Weighted Anderson clusters for a spin-(½, ½, 3/2, 3/2) Heisenberg strip with four sites, two triangles and two squares per cell

Each cell n ∈ ℤ has spins aₙ, bₙ, cₙ and dₙ of lengths ½, ½, 3/2 and 3/2 (ħ = 1), and

H = Σₙ [1.5 (aₙ·bₙ + bₙ·cₙ + bₙ·dₙ) − aₙ·cₙ − aₙ·dₙ − cₙ·aₙ₊₁ − dₙ·aₙ₊₁].

Bound the ground-state energy per cell, e, by sharing each coupling among its copies in a finite cluster, equally and then optimally.

Gaps and percentage ranges come from the printed, rounded bounds, and the ranges are rounded outwards (lower ends down, upper ends up).

If the translates of K add up to H, then e is at least K's lowest level. All bounds are verified and rounded outwards. On the consecutive sites a₁, b₁, c₁, d₁, a₂ (written a₁…a₂), equal shares give

K = (3/2) (a₁·b₁ + b₁·c₁ + b₁·d₁) − a₁·c₁ − a₁·d₁ − c₁·a₂ − d₁·a₂.

For total spin 7/2, with a₁ + b₁, a₁ + b₁ + c₁ and a₁ + b₁ + c₁ + d₁ of lengths (0, 3/2, 3), (1, 3/2, 3), (1, 5/2, 3) or (1, 5/2, 4), the matrix is [[−21/8, √15, √15/2, 0], [√15, −41/40, −9/20, −3√15/20], [√15/2, −9/20, −7/20, −3√15/40], [0, −3√15/20, −3√15/40, 3]]. The sectors of K begin at −1.691 for total spin ½ (6 multiplets), −2.818 for 3/2 (8), −4.582 for 5/2 (7), −6.341 for 7/2 (4) and −0.375 for 9/2 (1). So e ≥ −6.341.

On d₁…a₃, equal shares give

K = (3/2) (a₂·b₂ + b₂·c₂ + b₂·d₂) − a₂·c₂ − a₂·d₂ − c₂·a₃ − (1/2) (d₁·a₂ + d₂·a₃).

The lowest sectors of K begin at −5.544 for total spin 2 (25 multiplets), −5.774 for 3 (20), −6.042 for 4 (12) and −6.3354 for 5 (5). So e ≥ −6.336.

The lowest multiplet has ⟨d₁·a₂⟩ = 0.729 and ⟨d₂·a₃⟩ = 0.736. To first order, moving part of a negative coupling to a copy with a lower mean raises the level. Optimizing and rounding gives

K = 1.5 a₂·b₂ − a₂·c₂ − a₂·d₂ + 1.5 b₂·c₂ + 1.5 b₂·d₂ − c₂·a₃ − d₁·a₂.

The lowest sectors of K begin at −4.867 for total spin 2, −5.351 for 3, −5.843 for 4 and −6.334 for 5. So e ≥ −6.334.

Matrix-product states of bond dimension χ give e ≤ −6.2985 (χ = 2) and −6.3011 (χ = 4 to 48). For 9 of the 15 clusters tried, picked by their results, the table has the lower bound with equal shares, that level's total spin, and the bound with optimized shares. A gap is the distance to −6.3011 as a fraction of |e| ≈ 6.3011.

cluster | spins | states | equal shares | total spin | gap | optimized | gap | time
a₁…a₂ | 5 | 128 | −6.341 | 7/2 | 0.63% | −6.341 | 0.63% | 0.02 s
d₁…a₃ | 6 | 512 | −6.336 | 5 | 0.55% | −6.334 | 0.52% | 0.03 s
b₁…d₂ | 7 | 2048 | −6.348 | 11/2 | 0.74% | −6.324 | 0.36% | 0.07 s
a₁…d₂ | 8 | 4096 | −6.318 | 6 | 0.27% | −6.3077 | 0.10% | 0.1 s
b₁…a₃ | 8 | 4096 | −6.372 | 6 | 1.1% | −6.323 | 0.35% | 0.2 s
c₁…b₃ | 8 | 4096 | −6.427 | 6 | 2.0% | −6.333 | 0.51% | 0.1 s
d₁…c₃ | 8 | 4096 | −6.513 | 6 | 3.4% | −6.332 | 0.49% | 0.2 s
a₁…a₃ | 9 | 8192 | −6.322 | 13/2 | 0.33% | −6.3076 | 0.10% | 0.4 s
a₁…b₃ | 10 | 16384 | −6.363 | 6 | 0.98% | −6.3076 | 0.10% | 1 s

So −6.3076 ≤ e ≤ −6.3011. The lower bound comes from the row a₁…a₃, by a separate certificate that is not printed. The cluster c₁…b₃, which cuts a₁·c₁, a₁·d₁, b₁·c₁, b₁·d₁ on the left and a₃·c₃, a₃·d₃, b₃·c₃, b₃·d₃ on the right, leaves an optimized gap of 0.0319, which is 4.8 times the 0.0066 of a₁…d₂, which cuts c₀·a₁, d₀·a₁ on the left and c₂·a₃, d₂·a₃ on the right.

On a₁…b₃, the rounded shares below, listed from left to right, prove e ≥ −6.3093. This cluster's −6.3076 in the table above uses the shares before rounding. At the optimum, some state of the lowest level gives all copies of a term one mean. The means are uncertified.

term | copies' means at equal shares | new shares | common mean at the optimum | trial state
aₙ·bₙ | −0.30, −0.27, −0.45 | 0.65, 0.85, 0 | −0.298 | −0.296
aₙ·cₙ | 0.75, 0.74 | 0.09, −1.09 | 0.748 | 0.748
aₙ·dₙ | 0.75, 0.74 | 0.1, −1.1 | 0.748 | 0.748
bₙ·cₙ | −0.97, −0.98 | 0.84, 0.66 | −0.970 | −0.971
bₙ·dₙ | −0.97, −0.98 | 0.84, 0.66 | −0.970 | −0.971
cₙ·aₙ₊₁ | 0.73, 0.71 | −0.97, −0.03 | 0.728 | 0.724
dₙ·aₙ₊₁ | 0.73, 0.71 | −0.97, −0.03 | 0.728 | 0.724

The classical energy is −5.625, so fluctuations deepen it by 12.0 to 12.2%. Linear spin-wave theory gives −6.2840, above [−6.3076, −6.3011].

With coupling J on aₙ·cₙ, aₙ·dₙ, cₙ·aₙ₊₁ and dₙ·aₙ₊₁, the cluster d₁…a₃ has these rounded best shares. The upper bounds use χ ≤ 16.

J | equal-share bound | shares of dₙ·aₙ₊₁ | e ≥ | e ≤
−0.25 | −4.113 | −0.21875, −0.03125 | −4.113 | −4.101
−0.5 | −4.853 | −0.5, 0 | −4.852 | −4.832
−1.5 | −7.823 | −1.5, 0 | −7.820 | −7.775
−2 | −9.312 | −2, 0 | −9.307 | −9.253